Moment hierarchy for a compass–Γ-type model on the trillium lattice, K = (1, 1, 1), Γ = 1

Spins 1/2 with Pauli matrices σ = (X, Y, Z) sit on the infinite trillium lattice (a chiral cubic net with three triangles at each site). Its 3D cell has four sites (A1 to A4), and A3(1,0,0) is A3 shifted by (1,0,0) cells. Each cell's twelve bonds form three symmetry classes:
class 1, K₁ = 1: x-bonds A1–A3(1,0,0), A1–A4, A2–A3, A2–A4(−1,1,0) (making chains)
class 2, K₂ = 1: y-bonds A1–A4(0,0,−1), A2–A3(0,0,1); z-bonds A1–A3, A2–A4(0,1,0) (making chains)
class 3, K₃ = 1: x-bonds A1–A2, A1–A2(0,−1,0), A3–A4(−1,0,−1), A3–A4(−1,1,−1) (making chains)
H = Σ K σᵞᵢσᵞⱼ + Γ Σ (σᵅᵢσᵝⱼ + σᵝᵢσᵅⱼ) counts each bond once, with Γ = 1. Here γ is the bond's own axis, and α and β are the other two. Bound the ground-state energy per site, e.

Bounds and proved ranges are rounded outwards (lower ends down, upper ends up). Gaps and percentages come from the printed numbers.

Let k₁, k₂, k₃ be the means of ⟨σᵞσᵞ⟩ over each class and g₁, g₂, g₃ those of ⟨σᵅσᵝ + σᵝσᵅ⟩ over each class. Then e = k₁ + k₂ + k₃ + g₁ + g₂ + g₃. A symmetry that permutes the bonds' axes permutes X, Y and Z with them, by a rotation that includes time reversal if the permutation is odd. One bond is diagonal in Bell states, with levels −1, −1, −1, 3. Term by term, e ≥ −3 × 1 = −3.0000.

Any state bounds e from above. These repeat a unit along the given cell vectors, perhaps with commuting or disjoint gates on top, so that interval arithmetic can evaluate them on the infinite lattice.
optimized unit | repeated by | e ≤
eight unentangled spins | (1,0,1) (1,0,−1) (0,1,0) | −2.5 + 10⁻⁶
eight spins with 24 commuting gates exp(−iθSᶻSᶻ), one a bond, in local axes | (1,0,1) (1,0,−1) (0,1,0) | −2.5142
one 16-site cluster | (1,1,1) (1,1,−1) (1,−1,1) | −2.5085
one 16-site cluster joined by four 4-site gates | (1,1,−1) (1,0,1) (1,−1,−1) | −2.5124

The matrix ⟨P†Q⟩ over any list of operators is positive semidefinite in every state. A ground state averaged over symmetries keeps its energy, so entries can be equated under translations and 4 point operations, and many vanish or coincide by spin symmetries and time reversal. Optimizing over the remaining entries, or moments, is a semidefinite program, whose dual certificate is verified in interval arithmetic. The list is centred on A1, with 1 included, and reach is the sum of an operator's sites' distances from the centre, in bonds. For example, with A1, A4, A4(0,0,−1), A3 as sites 0 to 3, the matrix's real part includes
P \ Q | X₀ | X₁ | Y₃ | iZ₀Y₂ | iZ₀Z₁
X₀ | 1 | k₁ | ⟨X₀Y₃⟩ | k₂ | ⟨Y₀Z₁⟩
X₁ | k₁ | 1 | ⟨X₁Y₃⟩ | 0 | ⟨Z₀Y₁⟩
Y₃ | ⟨X₀Y₃⟩ | ⟨X₁Y₃⟩ | 1 | 0 | 0
iZ₀Y₂ | k₂ | 0 | 0 | 1 | ⟨Z₁Y₂⟩
iZ₀Z₁ | ⟨Y₀Z₁⟩ | ⟨Z₀Y₁⟩ | 0 | ⟨Z₁Y₂⟩ | 1

rung | operators added (how many) | moments | e ≥ | relative gap to −2.5142 | seconds
1 | X, Y, Z to reach 1 (21); H's own bond strings to reach 1 (18) | 135 | −2.7605 | 9.8% | <0.1
2 | X, Y, Z to reach 2 (93); H's own bond strings to reach 2 (27) | 873 | −2.6685 | 6.1% | 0.6
3 | other Pauli strings on bonds to reach 1 (36) | 1089 | −2.5293 | 0.60% | 1
4 | X, Y, Z to reach 3 (237); other Pauli strings on bonds to reach 2 (54) | 3438 | −2.5244 | 0.41% | 24

Starting from rung 3's −2.5293, each group of operators is either dropped or extended by one shell, and the extensions' gains were used to choose rung 4:
operators | e ≥ if dropped | next reach (how many) | moments | e ≥ if extended
X, Y, Z | −2.5630 | 3 (237) | 2574 | −2.5247
H's own bond strings | −2.5397 | not run | – | –
other Pauli strings on bonds | −2.6685 | 2 (54) | 1953 | −2.5284
Dropping other Pauli strings on bonds costs most, 0.1392 or 922% of that rung's gap. Of the extensions that were run, that of X, Y, Z gains most, 0.0046 or 30% of that rung's gap.

Rung 4 raises the −3.0000 found by hand to −2.5244, with a separate certificate that isn't printed. So −2.5244 ≤ e ≤ −2.5142, which is 0.0142 to 0.0244 below the unentangled state's −2.5. Diagonalizing 16 sites with periods (1,0,1) (1,0,−1) (0,2,0) gives an uncertified −2.5180. Minimizing and maximizing a mean under rung 3 and e ≤ −2.5142 bounds it too.
symmetry-averaged mean | rung 4, uncertified | best trial state | proved range
k₁ | −0.645 | −0.660 | −0.743 to −0.507
k₂ | 0.171 | 0.176 | 0.038 to 0.278
k₃ | −0.645 | −0.660 | not run
g₁ | −0.340 | −0.334 | not run
g₂ | −0.723 | −0.702 | not run
g₃ | −0.343 | −0.334 | −0.467 to −0.246

At other values of Γ, rung 3 and a state with commuting gates, its repeating unit and angles chosen afresh for each row, give these bounds, beside some of the rung's uncertified means:
Γ | e ≥ | e ≤ | relative gap | g₁ | g₂ | g₃
0.25 | −2.0893 | −2.0736 | 0.76% | −0.01 | −0.09 | −0.01
0.5 | −2.1407 | −2.1223 | 0.87% | −0.05 | −0.22 | −0.05
0.75 | −2.2658 | −2.2488 | 0.76% | −0.14 | −0.44 | −0.14
1.25 | −2.9695 | −2.9215 | 1.6% | −0.57 | −0.88 | −0.57
1.5 | −3.5115 | −3.4169 | 2.8% | −0.70 | −0.88 | −0.70
2 | −4.7029 | −4.5136 | 4.2% | −0.81 | −0.83 | −0.81